Stark shift of 1-methyl-1,2,3-triazole at 30 kV/cm

Treat 1-methyl-1,2,3-triazole (SMILES Cn1ccnn1) as a rigid rotor with principal axes a, b and c, ignoring nuclear spin. Its calculated dipole (B3LYP/def2-SVPD) is 3.1 D along the a axis and 3.59 D along the b axis. With no angular momentum about the field, a state is a function of the field's direction n = (x, y, z) in the frame (a, b, c). In GHz, with its rounded rotational constants, a coupling of 0.5034 per D·kV/cm and L = −i n×∇ on the unit sphere,

H = 9.46 L_x² + 3.76 L_y² + 2.74 L_z² − 46.8x − 54.2y.

Bound its lowest eigenvalue E, and how well 30 kV/cm orients the dipole. All claims are about this model, not about experiment.

Bounds, including derived ones and any figure marked "at least", are rounded outwards (lower ones down, upper ones up), and the field term's minimum is rounded down. Gaps and percentages come from the printed bounds.

The field term alone gives E ≥ −71.6093. To use the kinetic energy, take Barta's bound E ≥ min Hψ/ψ with ψ = exp(k·n). The linear part of this local energy is (6.5k_x − 46.8)x + (12.2k_y − 54.2)y, when k_z = 0, and the rest is −9.46(n×k)_x² − 3.76(n×k)_y² − 2.74(n×k)_z². Cancelling the linear part, with k ≈ (7.2, 4.44, 0), proves E ≥ −382, worse than before. The better choice k = (1.6, 1.5, 0) has

Hψ/ψ ≈ −36.4x − 35.9y − 6.165x² + 13.152xy − 7.014y² − 30.911z².

Add 30.92(x² + y² + z² − 1), which is zero, and complete the squares:

24.75(x + 0.2656y − 0.7352)² + 22.16(y − 0.5919)² + 0.0094z² − 52.063.

Done in exact fractions, this gives E ≥ −52.07.

From above, k = (2, 1.9, 0) has |⟨n⟩| = coth 2|k| − 1/(2|k|) = 0.818782, with |k| = 2.75862, and energy (0.818782/2.75862)(3.25·2² + 6.1·1.9² − 46.8·2 − 54.2·1.9). Hence E ≤ −47.95.

For a convergent ladder, keep the spherical harmonics up to J, and within the rest replace the field term by its minimum, about −71.6093. That lowers H and leaves only shell J + 1 coupled; higher shells lie above 2.74(J + 2)(J + 3) − 71.6093. At J = 0 the coupled levels solve E = −46.8²/[3(−65.11 − E)] − 54.2²/[3(−59.41 − E)], the rest of shell 1 lies at −58.39, and the bound is the least of all these.

J | lower | Ritz (upper) | gap/|E| | time
0 | −83 | 0 | 172% | 6 ms
1 | −71 | −36 | 73% | 6 ms
2 | −55.2 | −46.0 | 19% | 7 ms
3 | −48.74 | −47.96 | 1.6% | 5 ms
4 | −48.259 | −48.218 | 0.085% | 6 ms
5 | −48.2398 | −48.2382 | 0.0033% | 7 ms
6 | −48.239207 | −48.239164 | 8.9×10⁻⁵% | 9 ms
7 | −48.239194 | −48.239192 | 4.1×10⁻⁶% | 10 ms

So the exponentials miss E by 7.9% from below and 0.60% from above, and the ladder passes them at J = 3 and J = 3. Second-order perturbation theory, −(46.8²/6.5 + 54.2²/12.2)/3 = −193, is too low by at least 140. Harmonic libration about the field, with quanta 19.81 and 31.72, gives half their sum less 71.6093, or −45.84, too high by at least 2.3. Taken alone, the dipole along a gives [−31.043, −31.042] and the dipole along b gives [−32.069, −32.068]; their sum is too low by at least 14.

E is concave in the field, and its slope against the relative field is −√(46.8² + 54.2²)⟨cos⟩, for the angle between dipole and field. At 29.7 and 30.3 kV/cm it is at least −47.65305 and −48.826, against at most −48.23919 midway. So (−47.65305 + 48.23919)/0.01 ≤ √(46.8² + 54.2²)⟨cos⟩ ≤ (−48.23919 + 48.826)/0.01, and for 1-methyl-1,2,3-triazole ⟨cos⟩ lies in [0.81852, 0.81947]. The last Ritz state has ⟨n⟩ = (0.597, 0.566, 0), uncertified, for a dipole along (0.654, 0.757, 0). The next eigenvalue of this H, 6.5 above E without a field, lies in [−26.98806, −26.98802] by the last row's matrices, which is 21.2511 to 21.2512 above it.

Gaps and ratios use the printed bounds unless stated. Intermediate decimals and uncertified values are each rounded from full precision. The comparisons with E use the table's best bounds, which are tighter than the worked exponentials'.